Ranking five arrangements of two electrons on charges 3/2, 1 and 3/2 at R = 2.5 bohr

Two electrons (three for doublets and quartets) move in the continuum around fixed charges Z = 3/2, 3/2 and 1. In atomic units Ĥ is the sum of h = −∇²/2 − ΣZ/r for each electron and the Coulomb energies among the electrons and among the centres. With R = 2.5, the shapes are:
(a) X(1), X(2) and X(3) lie on a line in that order, with spacing R, with charges (3/2, 1, 3/2) (D∞h)
(b) X(1), X(2) and X(3) lie on a line in that order, with spacing R, with charges (3/2, 3/2, 1) (C∞v)
(c) X(1) and X(3) are each a distance R from X(2), at an angle of 90°, with charges (3/2, 1, 3/2) (C2v, in the yz plane)
(d) X(1) and X(3) are each a distance R from X(2), at an angle of 120°, with charges (3/2, 1, 3/2) (C2v, in the yz plane)
(e) X(1), X(2) and X(3) form an equilateral triangle of side R, with charges (3/2, 3/2, 1) (C2v, in the yz plane)
How are their lowest singlets, triplets, doublets and quartets ordered?

Bounds are rounded outwards (lower ones down, upper ones up). Widths come from the printed bounds.

Each shape's own Coulomb energy, and certified bounds on its lowest one-electron levels, are:

shape | centres' energy | lower bounds on the levels of h
(a) | 2·(3/2)/2.5 + (9/4)/5 = 1.65 | 1σg −1.9057, 1σu −1.8306, 2σg −1.4732
(b) | (3/2)/2.5 + (9/4)/2.5 + (3/2)/5 = 1.8 | 1σ −2.1695, 2σ −1.8592, 3σ −1.3430
(c) | 2·(3/2)/2.5 + (9/4)/3.536 ≈ 1.836 | 1a₁ −2.0574, 1b₂ −1.9138, 2a₁ −1.5087
(d) | 2·(3/2)/2.5 + (9/4)/4.33 ≈ 1.720 | 1a₁ −1.9627, 1b₂ −1.8679, 2a₁ −1.4881
(e) | 2·(3/2)/2.5 + (9/4)/2.5 = 2.1 | 1a₁ −2.2873, 1b₂ −1.9693, 2a₁ −1.5721

The electrons' repulsion is positive, so filling those levels gives a lower bound, called bare. Bazley's bound restores part of the repulsion, by the Cauchy–Schwarz inequality 1/r₁₂ ≥ (Q r₁₂ Q)⁻¹ on a set Q of orbital pairs. Correlated Gaussians give the upper bound. If that lies below Bazley's bound ρ on the next level of the same symmetry (or a later one, if several are treated together), their residual, weighted by the inverse kinetic energy, gives a third lower bound (Temple and Lehmann). The lowest singlet has no node and so is totally symmetric, while for other spins the lower bounds are taken over every symmetry and Gaussians are tried in the likeliest. The leading configurations' weights are uncertified. Energies below include the centres' own, unrounded. Each enclosure's width is divided by the difference between the table's highest and lowest upper bounds, and braces group chains of overlapping enclosures.

singlet | lowest found | bare | Bazley | best enclosure | width
(a) | ¹Σg⁺ (1σg)² 61% | −2.162 | −1.857 | [−1.85502438, −1.85501977] | 0.0054%
(b) | ¹Σ⁺ (1σ)² 72% | −2.539 | −1.954 | [−1.9377003, −1.9376509] | 0.058%
(c) | ¹A₁ (1a₁)² 75% | −2.279 | −1.860 | [−1.8538470, −1.8538338] | 0.015%
(d) | ¹A₁ (1a₁)² 66% | −2.206 | −1.859 | [−1.8519742, −1.8519625] | 0.014%
(e) | ¹A₁ (1a₁)² 89% | −2.475 | −1.910 | [−1.8951883, −1.8951756] | 0.015%

So (b) < (e) < (a) < (c) < (d), with (b) the lowest of these by at least 0.0424626. Of 10 comparisons with the upper bounds, the bare bounds settle 0, Bazley's 7 and the best 10. Without the centres' energy the order is (e) < (b) < (c) < (d) < (a).

triplet | lowest found | bare | Bazley | best enclosure | width
(a) | ³Σu⁺ 1σg 1σu 97% | −2.087 | −1.850 | [−1.84815086, −1.84814876] | 0.0020%
(b) | ³Σ⁺ 1σ 2σ 98% | −2.229 | −1.847 | [−1.8392912, −1.8392716] | 0.019%
(c) | ³B₂ 1a₁ 1b₂ 98% | −2.135 | −1.822 | [−1.81821050, −1.81820612] | 0.0042%
(d) | ³B₂ 1a₁ 1b₂ 98% | −2.111 | −1.845 | [−1.83858923, −1.83858524] | 0.0038%
(e) | ³B₂ 1a₁ 1b₂ 99% | −2.157 | −1.751 | [−1.74415624, −1.74415162] | 0.0044%

So (a) < (b) < (d) < (c) < (e), with (a) the lowest of these by at least 0.00885756. Of 10 comparisons with the upper bounds, the bare bounds settle 0, Bazley's 9 and the best 10. Without the centres' energy the order is (e) < (c) < (b) < (d) < (a).

doublet | lowest found | bare | Bazley | best enclosure | width
(a) | ²Σu⁺ | −3.992 | −2.853 | [−2.82832, −2.82650] | 9.6%
(b) | ²Σ⁺ | −4.399 | −2.893 | [−2.8713, −2.8454] | 137%
(c) | ²B₂ | −4.193 | −2.870 | [−2.84028, −2.83735] | 16%
(d) | ²B₂ | −4.074 | −2.866 | [−2.8428, −2.8313] | 61%
(e) | ²B₂ | −4.444 | −2.875 | [−2.8460, −2.8299] | 85%

So {(b), (e), (d), (c)} < (a). Within braces, (b) lies below (d) and (c). Of 10 comparisons with the upper bounds, the bare bounds settle 0, Bazley's 0 and the best 6. Without the centres' energy the order is (e) < (c) < (b) < (d) < (a).

quartet | lowest found | bare | Bazley | best enclosure | width
(a) | ⁴Σu⁺ | −3.560 | −2.606 | [−2.596401, −2.595680] | 1.2%
(b) | ⁴Σ⁺ | −3.572 | −2.585 | [−2.56729, −2.56434] | 5.0%
(c) | ⁴B₂ | −3.644 | −2.591 | [−2.579014, −2.578112] | 1.5%
(d) | ⁴B₂ | −3.600 | −2.608 | [−2.59178, −2.58835] | 5.8%
(e) | ⁴B₂ | −3.729 | −2.553 | [−2.54156, −2.53615] | 9.1%

So (a) < (d) < (c) < (b) < (e), with (a) the lowest of these by at least 0.003900. Of 10 comparisons with the upper bounds, the bare bounds settle 0, Bazley's 7 and the best 10. Without the centres' energy the order is (e) < (c) < (b) < (d) < (a).